A one-dimensional cluster ABC with contact forces

The real line holds one particle A of mass 1, one particle B of mass 5 and one particle C of mass 1. H = Σpᵢ²/2mᵢ + Σgᵢⱼδ(xᵢ − xⱼ) over three pairs (ħ = 1), where g(AB) = −1, g(AC) = 1 and g(BC) = −2. Is ABC stable, and where is the bottom E of its spectrum?

Decimal bounds, including those on the margin of stability, are rounded outwards (lower ones down, upper ones up). Percentages come from the printed bounds.

A pair of reduced mass μ has the cusp exp(−κ|x|), with κ = −μg: κ(AB) = 1 × 5/6 = 5/6, κ(AC) = −1 × 1/2 = −1/2 and κ(BC) = 2 × 5/6 = 5/3. So AB is bound at −½ × 5/6 × 1 = −5/12 and BC is bound at −½ × 5/3 × 2 = −5/3.

Hall–Post: the internal kinetic energy is the sum of the pairs' relative ones with weights (mᵢ + mⱼ)/7, and each weight divides that pair's energy. Dropping the AC repulsion leaves E ≥ −(5/12)/(6/7) − (5/3)/(6/7) = −175/72 ≥ −2.4306.

Barta: E is at least the least Hψ/ψ of any positive ψ. The product ψ of the three cusps cancels every δ, and decays in each gap at the rate a = Σκ of the pairs spanning it. With vᵢ = −∂ᵢ ln ψ/mᵢ, the three orderings up to reflection have
ordering | a | v | Hψ/ψ = −Σ½mv² | probability
ABC | 1/3, 7/6 | −1/3, −1/6, 7/6 | −1/18 − 5/72 − 49/72 = −29/36 | 5/8
ACB | 1/3, 5/2 | −1/3, −13/6, 1/2 | −1/18 − 169/72 − 5/8 = −109/36 | 7/24
BAC | 5/2, 7/6 | −1/2, 4/3, 7/6 | −5/8 − 8/9 − 49/72 = −79/36 | 1/12
The least value, in ACB, proves E ≥ −109/36 ≥ −3.0278. The probabilities go as 1/Πa, and averaging gives E ≤ −113/72 ≤ −1.5694.

The v need not be a gradient. Squaring ∂ᵢ + mᵢvᵢ proves E ≥ −max Σ½mv² whenever the separation speeds of two neighbours, before and after their exchange, add up to at least −2g: 2 for AB, −2 for AC and 4 for BC. The optimum rounds to this, with v reversed and negated in mirror images.
ordering | v | Σ½mv²
ABC | −0.46, −0.25, 1.72 | 1.74125
ACB | −0.19, −1.66, 0.37 | 1.7381
BAC | −0.44, 1.35, 0.82 | 1.73145
In ABC, for instance, AB has 0.21 + 1.79 = 2 with BAC and BC has 1.97 + 2.03 = 4 with ACB. Hence E ≥ −1.74125.

For an upper bound, let the rate in a gap depend freely on the two groups that it separates: a = 0.24 for A–BC, 2 for B–AC and 1.5 for C–AB.
ordering | probability, rounded to sum to 1 | v | Σ½mv² | contacts Σga
ABC | 0.5347 | −0.24, −0.252, 1.5 | 1.313 | −0.24 − 3 = −3.24
ACB | 0.4011 | −0.24, −1.76, 0.4 | 1.978 | 0.24 − 4 = −3.76
BAC | 0.0642 | −0.4, 0.5, 1.5 | 1.650 | −2 + 1.5 = −0.5
The unrounded entries give E ≤ −1.6717, and sums of 3, 8 and 24 such functions give −1.6901, −1.7002 and −1.7010 (0.62 s).

Against E ≤ −1.7010, relative gaps are 43% for Hall–Post, 78% for Barta and 2.2% for the unrounded v, whose bound is −1.7390 (10 ms). Dropping the AC repulsion lowers that to −2.093. Uncertified, the optimum's multipliers (and the trial state) give probability 0.468 (0.506) to ABC, 0.434 (0.422) to ACB and 0.098 (0.072) to BAC, while ⟨δ⟩ is 0.43 (0.32) for AB, 0.16 (0.19) for AC and 1.61 (1.63) for BC.

Thresholds are −5/3 for A + BC, −5/12 for C + AB and 0 for B + AC. So ABC is stable, by at least 0.0343 and at most 0.0724, against A + BC.